Two-sided bounds on the three lowest triplet M = 1 levels of charges −1, −1, +4 with masses 1, 1, ∞ in a plane

Particles 1, 2 and 3 have charges −1, −1, +4 and masses 1, 1, ∞, and move in a continuous plane, with 1/r potentials. The first two are identical, with spin ½. With ħ = 1,
H = p₁²/2 + p₂²/2 − 4/r₁ − 4/r₂ + 1/r₁₂,
where r₁ and r₂ are measured from particle 3.
The triplet M = 1 sector has angular momentum 1 and antisymmetry in the positions of 1 and 2. Its continuum starts at E∞ = −32, the 1s energy of the pair (1, 3). Enclose its lowest levels E₁ ≤ E₂ ≤ E₃, relative to the binding energies Bₖ = E∞ − Eₖ.

Bounds and the final ranges are rounded outwards (lower ends down, upper ends up). Gaps, shortfalls and percentages come from the printed numbers, unless stated otherwise.

Dropping the repulsion. Removing the positive term 1/r₁₂ lowers every level and leaves the hydrogenic energies −8/(n₁ − ½)² − 8/(n₂ − ½)², of which those with both particles above 1s lie in the continuum. So E₁ ≥ −35.556 (1s2p), E₂ ≥ −33.280 (1s3p), E₃ ≥ −32.654 (1s4p) and E₄ ≥ −32.396 (1s5p). These products are antisymmetrized. The radial functions begin 1s ∝ exp(−8r), 2p ∝ r exp(−(8/3)r), 3p ∝ r(1 − 1.07r) exp(−1.6r), 4p ∝ r(1 − 1.52r + 0.435r²) exp(−(8/7)r) and 5p ∝ r(1 − (16/9)r + 0.790r² − 0.0936r³) exp(−(8/9)r).

Bazley's projection. Part of the repulsion can be put back: summed over the lowest j of these states, Cauchy–Schwarz gives 1/r₁₂ ≥ Σ |m⟩(D⁻¹)ₘₙ⟨n| with Dₘₙ = ⟨m|r₁₂|n⟩. For 1s2p, 1s3p, 1s4p and 1s5p,
D ≈ [0.769, −0.270, −0.115, −0.0698; −0.270, 2.26, −0.682, −0.284; −0.115, −0.682, 4.50, −1.25; −0.0698, −0.284, −1.25, 7.50],
D⁻¹ ≈ [1.38, 0.191, 0.0733, 0.0323; 0.191, 0.497, 0.0901, 0.0356; 0.0733, 0.0901, 0.250, 0.0458; 0.0323, 0.0356, 0.0458, 0.143],
whose diagonal keeps 81%, 80%, 78% and 73% of their mean repulsions 1.70, 0.623, 0.320 and 0.195. Adding such a matrix, unrounded, to the j energies and diagonalizing gives the bounds below, for some of the j tried. States left out keep their energies, and are named in brackets where they set a bound.
j | up to | E₁ ≥ | E₂ ≥ | E₃ ≥ | E₄ ≥
1 | 1s2p | −34.256 | −33.280 (1s3p) | −32.654 (1s4p) | −32.396 (1s5p)
2 | 1s3p | −34.218 | −32.799 | −32.654 (1s4p) | −32.396 (1s5p)
3 | 1s4p | −34.208 | −32.787 | −32.396 | −32.396 (1s5p)
4 | 1s5p | −34.203 | −32.784 | −32.396 | −32.265 (1s6p)
5 | 1s6p | −34.201 | −32.782 | −32.395 | −32.237
9 | 1s10p | −34.198 | −32.779 | −32.393 | −32.236

Temple and Lehmann. Take the bound on E₄ as ρ = −32.236. No level lies between E₃ and ρ, so (H − E₃)(H + 32.236) ≥ 0. Any ψ with ⟨H⟩ < −32.236 and variance σ² then gives E₃ ≥ ⟨H⟩ − σ²/(−32.236 − ⟨H⟩). Temple's bound uses the third Rayleigh–Ritz function, and Lehmann's the function that maximizes the right-hand side, among
ψ = [w₂P(Ω) + w₁P(Ω − 2)] exp(−8r₁ − 0.66r₂) + w₂P(Ω − 2) exp(−9.2r₁ − 9.2r₂) − (1 ↔ 2),
where wⱼ = xⱼ + iyⱼ, and each P(n) is a polynomial of degree n in r₁, r₂, r₁₂ (absent for n < 0). In a plane 1/r isn't square-integrable, so ‖Hψ‖ is finite only if the poles cancel. P is therefore restricted so that each term has the logarithmic slopes −8 in r₁, −8 in r₂ and 1 in r₁₂ at every contact where it doesn't vanish. The last is only a convenience, skipped for equal exponents, since the exchange term puts a node at r₁₂ = 0. The first that qualifies is, to three digits,
w₂(1 + r₁₂) exp(−8r₁ − 0.66r₂) − (1 ↔ 2).
For φ = w₂ exp(−8r₁ − 0.66r₂), with θᵢ the angle at particle i,
Hφ/φ ≈ −32.2178 − 3.01/r₂ + 1/r₁₂,
[H, r₁₂]φ/φ ≈ −2/r₁₂ + 8 cos θ₁ + 0.66 cos θ₂ + w₁/(w₂r₁₂),
so a factor 1 + r₁₂ cancels φ's pole at r₁₂ = 0. In ψ the exchange term adds a node there, which changes that factor to 1 + (1/3)r₁₂. The table gives the Ritz upper bound, that function's variance, the two lower bounds, and the gap from Lehmann to Ritz.
Ω | terms | Ritz | σ² | Temple | Lehmann | gap/B₃ | seconds
2 | 5 | −31.38 | 90.8 | – | – | – | 0.2
3 | 15 | −32.298 | 3.59 | −91 | −32.42 | 0.33 | 0.5
4 | 37 | −32.341 | 3.11 | −62 | −32.400 | 0.16 | 0.7
5 | 73 | −32.360 | 1.48 | −45 | −32.396 | 0.098 | 1
6 | 126 | −32.366 | 0.504 | −36.3 | −32.395 | 0.079 | 2
7 | 199 | −32.369 | 0.142 | −33.5 | −32.391 | 0.060 | 4
8 | 295 | −32.369 | 0.0329 | −32.62 | −32.382 | 0.035 | 10
Up to Ω = 2 the Ritz value exceeds −32.236, so no lower bound is given. Interval arithmetic certifies −32.382 ≤ E₃ ≤ −32.369, and the upper bound gives the scale B₃ ≈ 0.369.

What mattered for E₃. With the space at Ω = 6 restricted in one way at a time, the unrounded bounds lie this far from the unrounded Ritz value at Ω = 8, in units of B₃:
restriction | terms | Ritz above | Lehmann below
full space | 126 | 0.0080 | 0.066
without exp(−9.2r₁ − 9.2r₂) | 96 | 0.023 | 0.073
only the factor w₂ | 101 | 0.0087 | 0.066
Lifting the cusp conditions, at the price of an infinite variance, takes the Ritz excess from 2.7 to 0.093 at Ω = 2 (12 terms), from 0.19 to 0.019 at Ω = 3 (28 terms), from 0.078 to 0.0016 at Ω = 4 (55 terms) and below zero at Ω = 5 (96 terms).

Level 2. The lower bound on E₃ now serves as ρ = −32.382, with
ψ = [w₂P(Ω) + w₁P(Ω − 2)] exp(−8r₁ − 2r₂) + w₂P(Ω − 2) exp(−9.2r₁ − 9.2r₂) − (1 ↔ 2). Its first term has Hφ/φ ≈ −34 − 1/r₂ + 1/r₁₂.
Ω | terms | Ritz | σ² | Temple | Lehmann | gap/B₂ | seconds
2 | 5 | −32.599 | 3.04 | −47 | −34.3 | 2.3 | 0.1
3 | 15 | −32.703 | 0.958 | −35.7 | −33.29 | 0.81 | 0.3
4 | 37 | −32.725 | 0.0581 | −32.90 | −32.790 | 0.089 | 0.4
5 | 73 | −32.7270 | 0.0201 | −32.786 | −32.7337 | 0.0092 | 0.7
6 | 126 | −32.72738 | 7.67e-4 | −32.7297 | −32.72768 | 4.1e-4 | 2
7 | 199 | −32.727405 | 1.44e-4 | −32.72783 | −32.727432 | 3.7e-5 | 3
8 | 295 | −32.7274070 | 7.45e-6 | −32.727429 | −32.7274111 | 5.6e-6 | 8
So −32.7274111 ≤ E₂ ≤ −32.7274070, and the upper bound gives the scale B₂ ≈ 0.7274.

Uncertified moments of three trial functions for E₂:
function | Ritz, Ω = 3 | Lehmann, Ω = 3 | Ritz, Ω = 8
⟨r₁⟩ = ⟨r₂⟩ | 1.394 | 1.416 | 1.546
⟨r₁₂⟩ | 2.668 | 2.711 | 2.971
⟨1/r₁₂⟩ | 0.5243 | 0.4209 | 0.4802

Level 1. The lower bound on E₂, rounded down, now serves as ρ = −32.73, with
ψ = [w₂P(Ω) + w₁P(Ω − 2)] exp(−8r₁ − 3.4r₂) + w₂P(Ω − 2) exp(−9.2r₁ − 9.2r₂) − (1 ↔ 2). Its first term has Hφ/φ ≈ −37.78 + 1.1/r₂ + 1/r₁₂.
Ω | terms | Ritz | σ² | Temple | Lehmann | gap/B₁ | seconds
1 | 1 | −33.555 | 15.2 | −52 | −52 | 9.1 | 0.05
2 | 5 | −33.986 | 1.81 | −35.5 | −35.1 | 0.55 | 0.07
3 | 15 | −34.028 | 0.168 | −34.16 | −34.125 | 0.048 | 0.2
4 | 37 | −34.0306 | 0.0251 | −34.050 | −34.0376 | 0.0034 | 0.3
5 | 73 | −34.030858 | 8.67e-4 | −34.03153 | −34.03120 | 1.7e-4 | 0.6
6 | 126 | −34.0308647 | 1.14e-4 | −34.030953 | −34.030900 | 1.7e-5 | 2
7 | 199 | −34.0308651 | 1.59e-5 | −34.030878 | −34.0308723 | 3.5e-6 | 3
8 | 295 | −34.03086514 | 5.43e-6 | −34.0308694 | −34.0308676 | 1.2e-6 | 7
So −34.0308676 ≤ E₁ ≤ −34.03086514, and the upper bound gives the scale B₁ ≈ 2.031.

Lehmann's bound on E₁ at Ω = 6, with other proved values of ρ, each rounded down, and its shortfall from the upper bound −34.03086514:
level that ρ bounds, and how | ρ | E₁ ≥ | shortfall/B₁
E₂, no repulsion | −33.28 | −34.030928 | 3.1e-5
E₂, Bazley, j = 9 | −32.78 | −34.030902 | 1.8e-5
E₂, as above | −32.73 | −34.030900 | 1.7e-5
Lehmann's method can also skip a level. Bazley gives E₃ ≥ −32.4, and if (H − E)(H + 32.4) is negative on a two-dimensional space, then two levels lie in between, so E₁ > E. At Ω = 6 that gives E₁ ≥ −34.030893, and cuts the shortfall from 1.7e-5 to 1.4e-5 B₁.

Bazley's slack. At j = 9, with an eigenvector of about 0.990 1s2p − 0.14 1s3p − 0.037 1s4p − 0.018 1s5p + …, the bound E₁ ≥ −34.198 falls short of the best upper bound by 0.082 B₁. By the unrounded bounds, adding the single state 2s2p recovers 1.8% of the shortfall, 2s3p 0.15% and 2p3s 0.039%. These gains needn't add, and these states together recover 2.2%.

What follows. Far out, the outer particle feels −3/r, so B = 4.5/ν² defines an effective quantum number ν. The last 3 columns show how far each lower bound falls short of the best upper one, divided by that level's scale.
k | Bₖ | ν | no repulsion | Bazley | Lehmann
1 | 2.03086514 to 2.03086760 | 1.488 to 1.489 | 0.75 | 0.082 | 1.2e-6
2 | 0.7274070 to 0.7274111 | 2.487 to 2.488 | 0.76 | 0.071 | 5.6e-6
3 | 0.369 to 0.382 | 3.43 to 3.50 | 0.77 | 0.065 | 0.035